Three Coulomb attractions of strengths 1, 1 and 2 between masses 1, 3 and 4

In the 3D continuum (ħ = 1), three particles with masses 1, 3 and 4 have
H = p₁²/2 + p₂²/6 + p₃²/8 − 1/r₁₂ − 1/r₁₃ − 2/r₂₃.
E is the bottom of the spectrum at zero total momentum.

Final and intermediate bounds are rounded outwards (lower ones down, upper ones up), with their coefficients rounded in the safe direction and the minima after the result to the nearest. Gaps come from the printed bounds.

1. Pairs. If the momentum k is conjugate to a separation r, then ak² − g/r is a hydrogen atom, so at least −g²/(4a). A sum of such terms is at least the sum of their minima. If each particle splits its kinetic energy equally among its pairs, they get a = 1/3, 5/16, 7/48, and E ≥ −(1/(1/3) + 1/(5/16) + 4/(7/48))/4 = −1177/140 ≥ −8.408.

2. Pairs at zero total momentum. Each of these momenta is conjugate to its pair's separation, and is squared using p₁ + p₂ + p₃ = 0:
k₁₂ = 0.9p₁ − p₂/10, k₁₂² = 0.9p₁² + p₂²/10 − 0.09p₃²
k₁₃ = 0.9p₁ − p₃/10, k₁₃² = 0.9p₁² − 0.09p₂² + p₃²/10
k₂₃ = 0.57p₂ − 0.43p₃, k₂₃² = −0.2451p₁² + 0.57p₂² + 0.43p₃²
The kinetic energy is at least 0.321k₁₂² + 0.312k₁₃² + 0.285k₂₃², term by term:
p₁²: 0.9·0.321 + 0.9·0.312 − 0.2451·0.285 ≤ 1/2
p₂²: 0.1·0.321 − 0.09·0.312 + 0.57·0.285 ≤ 1/6
p₃²: −0.09·0.321 + 0.1·0.312 + 0.43·0.285 ≤ 1/8
So E ≥ −(1/0.321 + 1/0.312 + 4/0.285)/4 ≥ −5.089.

3. Local energy. The positive ψ = exp(−3r₁₂/4 − 0.8r₁₃ − 24r₂₃/7) cancels every 1/r, and by Barta's inequality E is at least the least value of
Hψ/ψ = −3/8 − 0.4 − 24/7 − 0.6·cos θ₁ − (6/7)·cos θ₂ − (24/35)·cos θ₃,
where θᵢ is the triangle's angle at i. With unit vectors eᵢ along the opposite sides, taken round the triangle, Σ wᵢ cos θᵢ = w₁w₂w₃(Σ 1/wᵢ² − |Σ eᵢ/wᵢ|²)/2. Dropping the square leaves ((6/7)·(24/35)/0.6 + (6/7)·0.6/(24/35) + (24/35)·0.6/(6/7))/2 = 10827/9800. So E ≥ −5.309.

4. A trial state. Any state's mean energy bounds E from above. Put r₁₂ = x + y, r₁₃ = x + z, r₂₃ = y + z, with volume r₁₂r₁₃r₂₃ dx dy dz. For the weight exp(−αx − βy − γz), let Π = αβγ. In units of 1/Π³, the overlap (the integral of 1) is 2(α + β + γ)(αβ + αγ + βγ) − 4Π, and the integral of 1/r₁₂ is 2α²β² + (α + β + γ)Π. By parts, ψ = e^(−F) has ⟨p²⟩ = ⟨∇²F⟩/2. Take ψ = exp(−r₁₂/2 − r₁₃/2 − 2r₂₃).
ψ² has (α, β, γ) = (2, 5, 5), Π = 50 and overlap 2·12·45 − 4·50 = 880. 1/r₁₂ gives 2·10² + 600 = 800, 1/r₁₃ gives 2·10² + 600 = 800 and 1/r₂₃ gives 2·25² + 600 = 1850.
Then p₁² gives (1/2)·800 + (1/2)·800 = 800, p₂² gives (1/2)·800 + 2·1850 = 4100 and p₃² gives (1/2)·800 + 2·1850 = 4100. The kinetic energy is (1/2)·800 + (1/6)·4100 + (1/8)·4100 = 9575/6 and the net attraction is 800 + 800 + 2·1850 = 5300.
Multiplying the exponents by λ gives ⟨H⟩ ≤ 1.8135λ² − 6.0227λ. At λ ≈ 1.661, E ≤ −6.0227²/(4·1.8135) ≤ −5.000.

Result: −5.089 ≤ E ≤ −5.000. Relative to the trial state's total binding, 5.000, the gaps are 68.2% (equal shares), 1.8% (tuned shares) and 6.2% (local energy). A large basis gives −5.006 (uncertified), 0.083 above the lower bound and 0.006 below the upper.

In the trial state at λ = 1.661, ⟨p₁²⟩ ≈ 2.5081, ⟨p₂²⟩ ≈ 12.854 and ⟨p₃²⟩ ≈ 12.854. The pair terms of step 2 then average:
12: 0.321·2.3858 − 1.5100 ≈ −0.744, against the minimum −0.779
13: 0.312·2.3858 − 1.5100 ≈ −0.766, against the minimum −0.801
23: 0.285·12.239 − 2·3.4919 ≈ −3.496, against the minimum −3.509

Second case. Three particles with masses 1, 3 and 4 have
H = p₁²/2 + p₂²/6 + p₃²/8 − 1/r₁₂ − 2/r₁₃ − 4/r₂₃.

1. Pairs. If each particle splits its kinetic energy equally among its pairs, they get a = 1/3, 5/16, 7/48, and E ≥ −(1/(1/3) + 4/(5/16) + 16/(7/48))/4 = −4393/140 ≥ −31.38.

2. Pairs at zero total momentum.
k₁₂ = 0.9p₁ − p₂/10, k₁₂² = 0.9p₁² + p₂²/10 − 0.09p₃²
k₁₃ = 0.95p₁ − p₃/20, k₁₃² = 0.95p₁² − 0.0475p₂² + p₃²/20
k₂₃ = 0.57p₂ − 0.43p₃, k₂₃² = −0.2451p₁² + 0.57p₂² + 0.43p₃²
The kinetic energy is at least 0.21k₁₂² + 0.401k₁₃² + 0.288k₂₃², term by term:
p₁²: 0.9·0.21 + 0.95·0.401 − 0.2451·0.288 ≤ 1/2
p₂²: 0.1·0.21 − 0.0475·0.401 + 0.57·0.288 ≤ 1/6
p₃²: −0.09·0.21 + 0.05·0.401 + 0.43·0.288 ≤ 1/8
So E ≥ −(1/0.21 + 4/0.401 + 16/0.288)/4 ≥ −17.58.

3. Local energy. The positive ψ = exp(−3r₁₂/4 − 1.6r₁₃ − 48r₂₃/7) cancels every 1/r, and by Barta's inequality E is at least the least value of
Hψ/ψ = −3/8 − 1.6 − 96/7 − 1.2·cos θ₁ − (12/7)·cos θ₂ − (96/35)·cos θ₃,
where θᵢ is the triangle's angle at i. Dropping the square leaves ((96/35)·(12/7)/1.2 + (96/35)·1.2/(12/7) + (12/7)·1.2/(96/35))/2 = 32283/9800. So E ≥ −18.99.

4. A trial state. Take ψ = exp(−r₁₂/2 − r₁₃ − 4r₂₃).
ψ² has (α, β, γ) = (3, 9, 10), Π = 270 and overlap 2·22·147 − 4·270 = 5388. 1/r₁₂ gives 2·27² + 5940 = 7398, 1/r₁₃ gives 2·30² + 5940 = 7740 and 1/r₂₃ gives 2·90² + 5940 = 22140.
Then p₁² gives (1/2)·7398 + 7740 = 11439, p₂² gives (1/2)·7398 + 4·22140 = 92259 and p₃² gives 7740 + 4·22140 = 96300. The kinetic energy is (1/2)·11439 + (1/6)·92259 + (1/8)·96300 = 66267/2 and the net attraction is 7398 + 2·7740 + 4·22140 = 111438.
Multiplying the exponents by λ gives ⟨H⟩ ≤ 6.1495λ² − 20.682λ. At λ ≈ 1.682, E ≤ −20.682²/(4·6.1495) ≤ −17.38.

Result: −17.58 ≤ E ≤ −17.38. Relative to the trial state's total binding, 17.38, the gaps are 80.6% (equal shares), 1.2% (tuned shares) and 9.3% (local energy). A large basis gives −17.40 (uncertified).

In the trial state at λ = 1.682, ⟨p₁²⟩ ≈ 6.0064, ⟨p₂²⟩ ≈ 48.443 and ⟨p₃²⟩ ≈ 50.565. The pair terms of step 2 then average:
12: 0.21·5.6992 − 2.3095 ≈ −1.11, against the minimum −1.19
13: 0.401·5.9333 − 2·2.4162 ≈ −2.45, against the minimum −2.49
23: 0.288·47.883 − 4·6.9116 ≈ −13.86, against the minimum −13.89

Third case. Three particles with masses 1, 3 and 4 have
H = p₁²/2 + p₂²/6 + p₃²/8 − 1/r₁₂ − 2/r₁₃ − 6/r₂₃.

1. Pairs. If each particle splits its kinetic energy equally among its pairs, they get a = 1/3, 5/16, 7/48, and E ≥ −(1/(1/3) + 4/(5/16) + 36/(7/48))/4 = −9193/140 ≥ −65.67.

2. Pairs at zero total momentum.
k₁₂ = 0.96p₁ − p₂/25, k₁₂² = 0.96p₁² + p₂²/25 − 0.0384p₃²
k₁₃ = p₁, k₁₃² = p₁²
k₂₃ = 0.545p₂ − 0.455p₃, k₂₃² = −0.247975p₁² + 0.545p₂² + 0.455p₃²
The kinetic energy is at least 0.196k₁₂² + 0.384k₁₃² + 0.291k₂₃², term by term:
p₁²: 0.96·0.196 + 0.384 − 0.247975·0.291 ≤ 1/2
p₂²: 0.04·0.196 + 0.545·0.291 ≤ 1/6
p₃²: −0.0384·0.196 + 0.455·0.291 ≤ 1/8
So E ≥ −(1/0.196 + 4/0.384 + 36/0.291)/4 ≥ −34.81.

3. Local energy. The positive ψ = exp(−3r₁₂/4 − 1.6r₁₃ − 72r₂₃/7) cancels every 1/r, and by Barta's inequality E is at least the least value of
Hψ/ψ = −3/8 − 1.6 − 216/7 − 1.2·cos θ₁ − (18/7)·cos θ₂ − (144/35)·cos θ₃,
where θᵢ is the triangle's angle at i. With unit vectors eᵢ along the opposite sides, taken round the triangle, Σ wᵢ cos θᵢ = w₁w₂w₃(Σ 1/wᵢ² − |Σ eᵢ/wᵢ|²)/2. Here that vector's length is at least 5/6 − 35/144 − 7/18 ≥ 0, so the cosine terms are largest on a line with particle 1 in the middle, where they give 144/35 + 18/7 − 1.2 = 192/35. So E ≥ −38.32.

4. A trial state. Take ψ = exp(−r₁₂/2 − r₁₃/2 − 4r₂₃).
ψ² has (α, β, γ) = (2, 9, 9), Π = 162 and overlap 2·20·117 − 4·162 = 4032. 1/r₁₂ gives 2·18² + 3240 = 3888, 1/r₁₃ gives 2·18² + 3240 = 3888 and 1/r₂₃ gives 2·81² + 3240 = 16362.
Then p₁² gives (1/2)·3888 + (1/2)·3888 = 3888, p₂² gives (1/2)·3888 + 4·16362 = 67392 and p₃² gives (1/2)·3888 + 4·16362 = 67392. The kinetic energy is (1/2)·3888 + (1/6)·67392 + (1/8)·67392 = 21600 and the net attraction is 3888 + 2·3888 + 6·16362 = 109836.
Multiplying the exponents by λ gives ⟨H⟩ ≤ 5.3572λ² − 27.241λ. At λ ≈ 2.542, E ≤ −27.241²/(4·5.3572) ≤ −34.62.

Result: −34.81 ≤ E ≤ −34.62. Relative to the trial state's total binding, 34.62, the gaps are 89.7% (equal shares), 0.55% (tuned shares) and 10.7% (local energy). A large basis gives −34.66 (uncertified).

Since ⟨k²⟩ ≥ ⟨1/r⟩², step 2 also shows that the true ground state has Σ a(⟨1/r⟩ − g/(2a))² ≤ 34.81 − 34.62 = 0.19. Hence
⟨1/r₁₂⟩ lies within √(0.19/0.196) of 1/(2·0.196), so between 1.56 and 3.54; the trial state has 2.45.
⟨1/r₁₃⟩ lies within √(0.19/0.384) of 2/(2·0.384), so between 1.90 and 3.31; the trial state has 2.45.
⟨1/r₂₃⟩ lies within √(0.19/0.291) of 6/(2·0.291), so between 9.5 and 11.2; the trial state has 10.3.